Slowest relaxation of a stirred mixture of 4 species

N particles react by
A + B ⇌ 2B, k = 1 forward, 1 back
A + C ⇌ A + D, k = 3 forward, 1 back
A + C ⇌ B + C, k = 1 forward, 1 back
A + C ⇌ B + D, k = 3 forward, 1 back
A + D ⇌ B + D, k = 1 forward, 1 back
2C ⇌ C + D, k = 3 forward, 1 back
at rates k·nn′/N, or k·n(n − 1)/N for like reactants. Bound the master equation's least nonzero decay rate Δ, over all compositions, as N → ∞.

All bounds are rounded outwards (lower ones down, upper ones up). The percentage width comes from the printed bounds.

Write dp/dt = −Hp/N. Detailed balance holds at A:B:C:D = 1:1:1:3, so H is similar to a sum of positive terms hᵢⱼ, one for each pair of particles. It conserves n(C) + n(D). Two particles: H = [[1,−2], [−1,2]] on AB,BB; H = [[7,−1,−1,−1], [−3,2,0,−1], [−1,0,1,0], [−3,−1,0,2]] on AC,AD,BC,BD; H = [[6,−1], [−6,1]] on CC,CD; and H = 0 on any other pair. So a pair term has norm 8.

Upper bounds. The fractions obey a′ = −ab − 4ac − ad + b² + bc + 2bd, b′ = ab + 4ac + ad − b² − bc − 2bd, c′ = −6ac + ad + bd − 3c² + cd, d′ = 6ac − ad − bd + 3c² − cd. Near an equilibrium, linear observables are eigenfunctions up to an error of order 1/√N, so each nonzero eigenvalue x of the linearized dynamics is at least Δ. Among the species present, its matrix is minus the Jacobian. For absent species it is instead minus the rate matrix of one such particle in that background, which counts as lost when a reaction leaves two of them. A search for equilibria with low x gave these examples. By composition A:B:C:D,
1:0:0:0 has [[0,0,0,0], [0,1,0,0], [0,0,7,−1], [0,0,−3,2]], x(x − 1)(x² − 9x + 11) = 0, so Δ ≤ 1.
0:0:0:1 has [[2,−1,0,0], [−1,2,0,0], [0,0,1,0], [0,0,0,0]], x(x − 1)²(x − 3) = 0, so Δ ≤ 1.
1:1:0:0 has [[1,−1,0,0], [−1,1,0,0], [0,0,6,−2], [0,0,−6,2]]/2, x²(x − 1)(x − 4) = 0, so Δ ≤ 1.
0:0:1:3 has [[7,−7,0,0], [−7,7,0,0], [0,0,3,−1], [0,0,−3,1]]/4, x²(x − 1)(2x − 7) = 0, so Δ ≤ 1.
1:1:6:18 has [[43,−43,3,−1], [−43,43,−3,1], [18,−18,24,−8], [−18,18,−24,8]]/26, x²(169x² − 767x + 652) = 0, so Δ ≤ (59 − 3√97)/26 ≤ 1.133.
1:1:2:6 has [[15,−15,3,−1], [−15,15,−3,1], [6,−6,12,−4], [−6,6,−12,4]]/10, x²(25x² − 115x + 108) = 0, so Δ ≤ (23 − √97)/10 ≤ 1.316.

Lower bounds. H² sums products of pair terms that coincide (≥ 0), share one particle (T) or are disjoint (R ≥ 0). If T + tR ≥ κH for n particles and some fixed t, averaging over the n-subsets of N particles gives T + tR(n − 3)/(N − 3) ≥ κH(N − 2)/(n − 2). For large N the left side is at most H², so Δ ≥ κ/(n − 2). For n = 3, κ is the least generalized eigenvalue away from the zero mode. On the classes of connected states on which H acts:
AAB,ABB,BBB: H = [[2,−2,0], [−2,4,−6], [0,−2,6]], T = [[2,−6,12], [−6,20,−42], [4,−14,30]], κ² − 6κ + 1 = 0, κ = 3 − 2√2
AAC,AAD,ABC,ABD,BBC,BBD: H = [[14,−2,−1,−1,0,0], [−6,4,0,−1,0,0], [−2,0,9,−1,−4,−2], [−6,−2,−3,5,0,−4], [0,0,−2,0,4,0], [0,0,−3,−2,0,6]], T = [[104,−18,−12,−8,4,6], [−54,14,6,−2,0,4], [−24,4,39,−1,−30,−10], [−48,−4,−3,25,6,−30], [4,0,−15,1,14,2], [18,4,−15,−15,6,28]], 64κ⁵ − 1237κ⁴ + 8222κ³ − 21359κ² + 16074κ − 792 = 0, κ = 0.05292
ACC,ACD,ADD,BCC,BCD,BDD: H = [[20,−2,0,−2,−1,0], [−12,10,−2,0,−2,−2], [0,−3,4,0,0,−2], [−2,0,0,8,−1,0], [−6,−2,0,−6,4,0], [0,−3,−2,0,0,4]], T = [[280,−43,4,−34,−10,4], [−258,69,−8,30,−7,−8], [36,−12,10,0,3,−8], [−34,5,0,28,−4,0], [−60,−7,2,−24,15,2], [36,−12,−8,0,3,10]], (κ − 3)(36κ⁴ − 743κ³ + 3239κ² − 1057κ − 8867) = 0, κ = −1.321
CCC,CCD,CDD: H = [[18,−2,0], [−18,8,−2], [0,−6,2]], T = [[234,−38,4], [−342,56,−6], [108,−18,2]], κ² − 14κ + 1 = 0, κ = 7 − 4√3
That proves nothing.
For n = 4, t = 1, κ is the least generalized eigenvalue away from the zero mode. On the classes of connected states on which H acts:
AAAB,AABB,ABBB,BBBB: H = [[3,−2,0,0], [−3,6,−6,0], [0,−4,9,−12], [0,0,−3,12]], T + R = [[6,−12,12,0], [−18,48,−72,72], [12,−48,114,−216], [0,12,−54,144]], (κ − 6)(κ² − 15κ + 6) = 0, κ = (15 − √201)/2
the 8 states connected to AAAC: κ = 0.8282
the 9 states connected to AACC: κ = 0.8197
the 8 states connected to ACCC: κ = −1.452
CCCC,CCCD,CCDD,CDDD: H = [[36,−3,0,0], [−36,21,−4,0], [0,−18,10,−3], [0,0,−6,3]], T + R = [[1152,−150,12,0], [−1800,474,−96,12], [648,−432,120,−18], [0,108,−36,6]], (κ − 14)(κ² − 35κ + 6) = 0, κ = (35 − √1201)/2
That proves nothing.

Lower bounds on Δ as n grows. Knabe's version uses only the n-particle gap ε and the pair term's norm, and the other columns are κ/(n − 2):
n | largest matrix | gap ε of H ≥ | Knabe (ε − 8)/(n − 2) | t = 0 | t = 1 | t = 100 | seconds
3 | 6 | 2.2 | none | fails (≈ −1.3) | fails (≈ −1.3) | fails (≈ −1.3) | 0.02
4 | 9 | 3.073 | none | fails (≈ −0.76) | fails (≈ −0.73) | fails (≈ −0.57) | 0.03
5 | 12 | 3.718 | none | fails (≈ −0.49) | fails (≈ −0.44) | fails (≈ −0.19) | 0.03
7 | 20 | 4.533 | none | fails (≈ −0.23) | fails (≈ −0.14) | 0.240 | 0.06
10 | 36 | 6.238 | none | fails (≈ −0.062) | 0.0757 | 0.505 | 0.1
15 | 72 | 9.85 | 0.142 | 0.0449 | 0.242 | 0.718 | 0.3
25 | 182 | 15.74 | 0.336 | 0.0717 | 0.380 | 0.920 | 2

So 0.920 ≤ Δ ≤ 1, a width of 8.0% of the upper bound. A worst state (uncertified) at n = 25, t = 100 has mean composition ≈0:≈0:14:86%, against 0:0:25:75% for the nearest tied best equilibrium above.